Closed-form bounds for a C₂₁H₁₅ radical with four hexagons in the Hubbard model

The molecule is C₂₁H₁₅, with the SMILES [CH2]c1cccc2cc3c(ccc4cccc(C=C)c43)cc12. Its 21 carbons, numbered in that order, have one π orbital each, and the 24 bonds are 1–2–…–18, 20–21, 2–21, 6–21, 8–19, 9–20, 12–19 and 16–19. The Hamiltonian is H = −t Σ hᵢⱼ + U Σ nᵢ↑nᵢ↓, where hᵢⱼ = Σσ (c†ᵢσ cⱼσ + h.c.) hops along a bond. Here t = 1 and U = 3, so energies are in units of t.

We bracket E₀, the lowest energy of this finite lattice model with 21 π electrons, from the bond graph and its spectrum. Working figures are rounded, while bounds come from interval arithmetic.

Bounds are rounded outwards (lower ones down, upper ones up), and working figures to the nearest. Gaps and percentages come from the printed bounds, and a percentage after “at least” is rounded down.

The graph is bipartite, with the 11 atoms 1, 3, 5, 7, 9, 11, 13, 15, 17, 19 and 21 on one sublattice and 10 on the other, so by Lieb's theorem the ground state has spin 1/2. Its adjacency matrix A has one zero eigenvalue, and the others are ±x, where y = x² solves y¹⁰ − 24y⁹ + 241y⁸ − … + 123 = 0. So x = 2.51757, 2.25528, 1.84223, 1.60635, 1.45265, 1.26923, 1.11092, 1, 0.58762 and 0.54840. Dropping the repulsion gives E₀ ≥ −2Σx ≥ −28.381.

At half filling the repulsion equals 1.5Σ(nᵢ − 1)². Give each atom all of its repulsion and half of each hop. Its d neighbours act as one orbital with hopping √d/2, so that star's lowest energy is 0.75 − √(0.5625 + d). With two of degree 1, 11 of degree 2 and eight of degree 3, E₀ ≥ −2×0.5000 − 11×0.8508 − 8×1.1375 = −19.4588.

Langer and Mattis's bound splits H − 15.75 by spin, into two copies of Tσ + 0.75Σsᵢ(nᵢσ − ½), where Tσ is one spin's hopping and sᵢ = 2nᵢ,−σ − 1 = ±1 is conserved. With s the diagonal matrix of those signs, each is at least −½tr√(A² + 0.5625 − 0.75(As + sA)). Changing sign on one sublattice reverses only the last term, so by concavity it can be dropped:
E₀ ≥ 15.75 − tr√(A² + 0.5625) ≈ 15.75 − 2(2.6269 + 2.3767 + 1.9890 + 1.7728 + 1.6348 + 1.4743 + 1.3404 + 1.2500 + 0.9528 + 0.9291) − 0.75 = −17.6936, and the certified bound is E₀ ≥ −17.694.

Counting closed walks avoids the eigenvalues. From tr A² = 48, Jensen's inequality gives E₀ ≥ 15.75 − 21√(16/7 + 0.5625) ≥ −19.691. The graph has 24 bonds, 35 two-bond paths, 51 three-bond paths, eight three-armed stars and four 6-cycles, so tr A⁴ = 2×24 + 4×35 = 188 and tr A⁶ = 2×24 + 12×35 + 6×51 + 12×8 + 12×4 = 918. The Gauss rule with these moments of y = x² has nodes at the roots of 822y² − 5127y + 4360, 1.016 and 5.221, with weights 14.659 and 6.341. It can only overestimate √(y + 0.5625), whose fourth derivative is negative, so E₀ ≥ −17.917, which recovers 89% of the 1.997 that Jensen lost.

For upper bounds, let the two spins fill the negative levels of −A with opposite staggered potentials ±Δ. At Δ = 0.9, with ω = √(x² + Δ²), each eigenvalue ±x contributes −x²/ω to the hopping energy and Δ/ω to the total staggered moment.

x | eigenvalues | ω | x²/ω | Δ/ω
2.51757 | 2 | 2.674 | 2.370 | 0.337
2.25528 | 2 | 2.428 | 2.095 | 0.371
1.84223 | 2 | 2.050 | 1.656 | 0.439
1.60635 | 2 | 1.841 | 1.402 | 0.489
1.45265 | 2 | 1.709 | 1.235 | 0.527
1.26923 | 2 | 1.556 | 1.035 | 0.578
1.11092 | 2 | 1.430 | 0.863 | 0.629
1.00000 | 2 | 1.345 | 0.743 | 0.669
0.58762 | 2 | 1.075 | 0.321 | 0.837
0.54840 | 2 | 1.054 | 0.285 | 0.854
0.00000 | 1 | 0.900 | 0.000 | 1.000

The hopping energy is −24.010, and the moment per atom is m = 0.5933. Each atom's double occupancy is (1 − mᵢ²)/4, and uneven moments only lower the total, so this spin-density wave's repulsion is at most 15.75(1 − m²) ≈ 10.206, and E₀ ≤ −13.804. A self-consistent unrestricted determinant reaches −13.904, with |n↑ − n↓| = 0.81 (1), 0.77 (18), 0.62 (7, 17, 20), 0.61 (3, 5), 0.60 (10, 11, 13, 15), 0.57 (4, 14), 0.49 (2, 16, 19, 21), 0.47 (6, 8, 9) and 0.46 (12) on the atoms in brackets.

A product of singlets puts the six-electron ground state on the hexagons {2, 3, 4, 5, 6, 21} and {12, 13, 14, 15, 16, 19} (at most −4.4333 each) and the two-electron one on 7–8, 9–20, 10–11 and 17–18 (1.5 − √6.25 = −1.0000 each), and leaves one electron on atom 1. The other eight bonds average to zero, so E₀ ≤ −12.866.

With the unrestricted determinant, −17.694 ≤ E₀ ≤ −13.904, a gap of 27% of that state's binding energy from separate atoms. A matrix-product state of bond dimension 200 reaches −16.048, so at least 56% of that gap is on the upper side. Redoing the closed-form constructions at other U gives:

U | E₀ ≥ | ≤ spin-density wave | ≤ product of singlets | gap to the best of these
0.5 | −26.019 | −25.761 | −21.612 | 1.0%
1 | −23.925 | −23.150 | −19.448 | 3.3%
2 | −20.437 | −18.013 | −15.763 | 13%
4 | −15.506 | −10.973 | −10.651 | 41%
8 | −10.074 | −5.854 | −5.984 | 68%
16 | −5.680 | −2.981 | −3.105 | 83%